Density-matrix bounds for 1,1-dichloroethylene (C₂H₂Cl₂) as the C1–C2 bond stretches, (8e, 8o)

The model geometry is planar C2v, with these bond lengths in Å: C1–C2 1.32; C2–Cl1, C2–Cl2 1.72; C1–H1, C1–H2 1.07. Angles: Cl1–C2–C1 123°, H1–C1–C2 121°. From there C1–C2 is set to r = 1.1, 1.32, 1.6, 1.9, 2.2, 2.6 and 3.3 Å, the pieces moving rigidly. At each point H is the Coulomb Hamiltonian of 8 electrons in the 8 natural orbitals of a ¹A₁ CASSCF/6-31G solution, with 20 inner orbitals (9 a₁, 2 a₂, 2 b₁, 7 b₂) kept full. This finite model is defined by its integrals in double precision, and its lower bounds say nothing about the continuum.

Orbitals at 1.32 Å (C2v labels; main atomic weights):
1 (a₁): σ(C–C, C–H); C1 2s 45%, C2 2p 24%, H 1s 16%
2 (b₂): σ(C–H); C1 2p 56%, H 1s 41%
3 (a₁): σ(C–C, C–H); C1 2p 49%, H 1s 28%
4 (b₁): π(C1–C2); C1 2p 49%, C2 2p 49%
5 (b₁): π*(C1–C2); C1 2p 51%, C2 2p 44%
6 (a₁): σ*(C–C, C–H); C1 2s 44%, H 1s 44%
7 (b₂): σ*(C–H); H 1s 56%, C1 2p 39%
8 (a₁): σ*(C1–C2); C1 2p 42%, C2 2s 26%

E(r) is H's lowest singlet eigenvalue, in millihartree (mEh) from −995.741 hartree. The correlation energy will mean its depth below the restricted Hartree–Fock solution of H that is reached from Φ, the closed-shell determinant of these orbitals with most weight in that state. How do the lower bounds hold up along this path, and do MP2 or coupled cluster fall below them?

Energy bounds are rounded outwards (lower ones down, upper ones up), and MP2, CCSD and CCSD(T) energies towards E. The bounds' gaps, and the percentages that follow, come from the printed numbers.

⟨H⟩ is linear in the one- and two-electron density matrices (the moments), so its minimum under conditions that every state obeys is a lower bound, here certified in interval arithmetic. The minimizing moments are called the optimum. With annihilators a, occupations n = a†a and their total N, ⟨B†B⟩ ≥ 0 for any linear combination B of monomials aa (D), a†a† (Q) or a†a (G). For aaa (T1) or a†aa (T2), the three-electron terms cancel in ⟨B†B + BB†⟩ ≥ 0. The moments are spin-invariant, and obey the sum rules ⟨X(N − 8)⟩ = ⟨XS_z⟩ = 0 for X = 1 or a†a.

Full CI gives the trial state Ψ (¹A₁), which is numerically exact, so the gaps below are the lower bounds' own slack.
r | natural occupations | weight of Φ | correlation energy | E ≤
1.1 Å | 1.99 1.98 1.98 1.96 0.04 0.02 0.02 0.01 | 0.96 | 84.5 | 6.769
1.32 Å | 1.98 1.98 1.98 1.92 0.08 0.02 0.02 0.02 | 0.93 | 103 | −103.087
1.6 Å | 1.98 1.98 1.96 1.84 0.16 0.04 0.02 0.02 | 0.88 | 133 | −61.432
1.9 Å | 1.98 1.98 1.92 1.68 0.32 0.08 0.02 0.02 | 0.79 | 173 | 20.945
2.2 Å | 1.98 1.97 1.82 1.46 0.54 0.18 0.02 0.02 | 0.65 | 216 | 85.719
2.6 Å | 1.98 1.97 1.58 1.20 0.80 0.42 0.02 0.02 | 0.44 | 231 | 132.491
3.3 Å | 1.98 1.97 1.21 1.04 0.96 0.79 0.02 0.02 | 0.25 | 230 | 153.698

Lower bounds, with each gap as a share of the correlation energy:
r | DQ | DQG | DQG+T1 | DQG+T1+T2
1.1 Å | −311 (376%) | −6.63 (16%) | 3.75 (3.6%) | 6.565 (0.24%)
1.32 Å | −495 (380%) | −119.68 (16%) | −107.06 (3.9%) | −103.420 (0.32%)
1.6 Å | −543 (362%) | −81.34 (15%) | −66.99 (4.2%) | −62.057 (0.47%)
1.9 Å | −595 (356%) | −2.3 (13%) | 13.86 (4.1%) | 19.865 (0.62%)
2.2 Å | −682 (355%) | 62.2 (11%) | 78.24 (3.5%) | 84.359 (0.63%)
2.6 Å | −757 (385%) | 110.2 (9.6%) | 125.59 (3.0%) | 131.458 (0.45%)
3.3 Å | −836 (430%) | 136.15 (7.6%) | 148.92 (2.1%) | 153.268 (0.19%)
mean seconds | 0.06 | 0.1 | 0.2 | 1.5

Next is the DQG optimum, uncertified. An eigenvalue is the least value of a condition's mean square over B with coefficients of norm 1 (– if above −10⁻⁵).
r | DQG gap | largest difference from Ψ's occupations | T1 eigenvalue | T2 eigenvalue | gap closed by T1
1.1 Å | 13.399 | 0.0052 | −0.0053 | −0.0083 | 77%
1.32 Å | 16.593 | 0.0080 | −0.0078 | −0.012 | 76%
1.6 Å | 19.908 | 0.014 | −0.011 | −0.015 | 72%
1.9 Å | 23.245 | 0.011 | −0.016 | −0.023 | 70%
2.2 Å | 23.519 | 0.036 | −0.018 | −0.026 | 68%
2.6 Å | 22.291 | 0.033 | −0.035 | −0.055 | 69%
3.3 Å | 17.548 | 0.052 | −0.045 | −0.078 | 73%

At 1.32 Å, Ψ has the leading weights |22220000⟩ 0.933, |22202000⟩ 0.032, |22111001⟩ 0.0056 (digits are occupations of that point's natural orbitals, in order). The DQG optimum violates T1, for example on orbitals 1 [σ(C–C, C–H)], 4 [π(C1–C2)], 5 [π*(C1–C2)], 6 [σ*(C–C, C–H)] and 7 [σ*(C–H)]. Take B₁ = a₇↓a₆↑a₄↑ and B₂ = a₇↓a₅↑a₁↑ (braces are anticommutators).
rounded mean of | Ψ | DQG
{B₁†, B₁} = n₄↑n₆↑n₇↓ + (1−n₄↑)(1−n₆↑)(1−n₇↓) = 1 − n₄↑ − n₆↑ − n₇↓ + n₄↑n₆↑ + n₄↑n₇↓ + n₆↑n₇↓ | 0.0406 | 0.0432
{B₂†, B₂} = n₁↑n₅↑n₇↓ + (1−n₁↑)(1−n₅↑)(1−n₇↓) | 0.0058 | 0.0008
{B₁†, B₂} = [n₇↓ + (1−n₇↓)]a†₄↑a†₆↑a₅↑a₁↑ = a†₄↑a†₆↑a₅↑a₁↑ | 0.0091 | 0.0116
In the last column the cross term's size exceeds the Cauchy–Schwarz limit √(0.0432×0.0008) = 0.0059. For B = B₁ − 3B₂, ⟨B†B + BB†⟩ = 0.0432 + 9×0.0008 − 6×0.0116 = −0.0192, against 0.0382 in Ψ. Alone, this 2×2 block gives E ≥ −119.60, closing 0.5% of the gap.

That optimum also violates T2, for example on orbitals 1 [σ(C–C, C–H)], 2 [σ(C–H)], 4 [π(C1–C2)], 6 [σ*(C–C, C–H)] and 7 [σ*(C–H)]. Take B₁ = a†₄↓a₆↑a₂↑ and B₂ = a†₄↓a₇↑a₁↑.
rounded mean of | Ψ | DQG
{B₁†, B₁} = n₂↑(1−n₄↓)n₆↑ + (1−n₂↑)n₄↓(1−n₆↑) = n₄↓ − n₂↑n₄↓ + n₂↑n₆↑ − n₄↓n₆↑ | 0.0083 | 0.0080
{B₂†, B₂} = n₁↑(1−n₄↓)n₇↑ + (1−n₁↑)n₄↓(1−n₇↑) | 0.0047 | 0.0000
{B₁†, B₂} = [(1−n₄↓) + n₄↓]a†₂↑a†₆↑a₇↑a₁↑ = a†₂↑a†₆↑a₇↑a₁↑ | −0.0044 | −0.0041
In the last column B₂ has a mean square of about zero, which by Cauchy–Schwarz leaves no room for such a cross term. For B = B₁ + 2B₂, ⟨B†B + BB†⟩ = 0.0080 + 4×0.0000 − 4×0.0041 = −0.0084, against 0.0095 in Ψ. Alone, this 2×2 block gives E ≥ −119.63, closing 0.3% of the gap.

At 2.2 Å, where the DQG gap is largest in mEh, Ψ has the leading weights |22220000⟩ 0.648, |22202000⟩ 0.209, |22111100⟩ 0.060. The DQG optimum violates T1, for example on orbitals 4 [π(C1–C2)] and 5 [π*(C1–C2)]. For B = a₅↑a₄↓a₄↑, {B†, B} = n₄↑n₄↓n₅↑ + (1−n₄↑)(1−n₄↓)(1−n₅↑) = 1 − n₄↑ − n₄↓ − n₅↑ + n₄↑n₄↓ + n₄↑n₅↑ + n₄↓n₅↑ has the mean 0.002 in Ψ, but −0.005 in that optimum. Alone, this inequality gives E ≥ 62.4, closing 0.9% of the gap.

That optimum also violates T2, for example on orbitals 3 [σ(C1–C2)], 4 [π(C1–C2)], 5 [π*(C1–C2)] and 6 [σ*(C1–C2)]. Take B₁ = a†₅↓a₆↑a₄↓ and B₂ = a†₅↓a₅↑a₃↓.
rounded mean of | Ψ | DQG
{B₁†, B₁} = n₄↓(1−n₅↓)n₆↑ + (1−n₄↓)n₅↓(1−n₆↑) = n₅↓ − n₄↓n₅↓ + n₄↓n₆↑ − n₅↓n₆↑ | 0.251 | 0.249
{B₂†, B₂} = n₃↓n₅↑(1−n₅↓) + (1−n₃↓)(1−n₅↑)n₅↓ | 0.038 | 0.015
{B₁†, B₂} = [(1−n₅↓) + n₅↓]a†₄↓a†₆↑a₅↑a₃↓ = a†₄↓a†₆↑a₅↑a₃↓ | −0.086 | −0.073
In the last column the cross term's size exceeds the Cauchy–Schwarz limit √(0.249×0.015) = 0.061. For B = B₁ + 3B₂, ⟨B†B + BB†⟩ = 0.249 + 9×0.015 − 6×0.073 = −0.054, against 0.077 in Ψ. Alone, this 2×2 block gains next to nothing.

At 3.3 Å, Ψ has the leading weights |22220000⟩ 0.253, |22111100⟩ 0.227, |22202000⟩ 0.225. The DQG optimum violates T1, for example on orbitals 3 [σ(C1–C2)], 4 [π(C1–C2)], 5 [π*(C1–C2)] and 6 [σ*(C1–C2)]. Take B₁ = a₅↑a₃↓a₃↑ and B₂ = a₆↑a₄↓a₃↑.
rounded mean of | Ψ | DQG
{B₁†, B₁} = n₃↑n₃↓n₅↑ + (1−n₃↑)(1−n₃↓)(1−n₅↑) = 1 − n₃↑ − n₃↓ − n₅↑ + n₃↑n₃↓ + n₃↑n₅↑ + n₃↓n₅↑ | 0.374 | 0.472
{B₂†, B₂} = n₃↑n₄↓n₆↑ + (1−n₃↑)(1−n₄↓)(1−n₆↑) | 0.155 | 0.058
{B₁†, B₂} = [n₃↑ + (1−n₃↑)]a†₃↓a†₅↑a₆↑a₄↓ = a†₃↓a†₅↑a₆↑a₄↓ | 0.238 | 0.200
In the last column the cross term's size exceeds the Cauchy–Schwarz limit √(0.472×0.058) = 0.165. For B = B₁ − 2B₂, ⟨B†B + BB†⟩ = 0.472 + 4×0.058 − 4×0.200 = −0.096, against 0.042 in Ψ. Alone, this 2×2 block, the better of two tried, gives E ≥ 136.28, closing 0.7% of the gap.

MP2, CCSD (iterated from the CISD amplitudes) and CCSD(T) are floating-point values for the same H, on the restricted Hartree–Fock solution that Φ relaxes to. A value below a lower bound is marked with the first rung that shows it. A – means that the method was not run, the reference being too poor, or did not converge. Unmarked values lie above E.
r | HOMO–LUMO gap (hartree) | MP2 | CCSD | CCSD(T)
1.1 Å | 0.87 | 25.3 | 7.11 | 6.908
1.32 Å | 0.66 | −80.5 | −102.46 | −102.78
1.6 Å | 0.49 | −33.0 | −60.03 | −60.54
1.9 Å | 0.37 | 56.2 | 23.7 | 22.84
2.2 Å | 0.30 | 175.0 | 92.9 | 67.1 < DQG+T1
2.6 Å | 0.29 | 321.7 | 154.5 | 88.9 < DQG
3.3 Å | 0.32 | 348.7 | – | –
CCSD(T) is below this H's exact energy at 2.2 Å and 2.6 Å, at 2.6 Å by at least 131.458 − 88.9 = 42.558 mEh (18% of the correlation energy).

One point's lower bound and another's upper bound enclose E(3.3 Å) − E(1.32 Å), which the trial energies put at 256.785.
conditions | at least | at most | width over that
DQG | 136.15 − (−103.087) = 239.237 | 153.698 − (−119.68) = 273.378 | 13%
DQG+T1 | 148.92 − (−103.087) = 252.007 | 153.698 − (−107.06) = 260.758 | 3.4%
DQG+T1+T2 | 153.268 − (−103.087) = 256.355 | 153.698 − (−103.420) = 257.118 | 0.30%
DQG proves that 1.32 Å is the lowest of these points in this orbital space, whereas DQ cannot rule out 1.1 Å, 1.6 Å, 1.9 Å, 2.2 Å, 2.6 Å or 3.3 Å.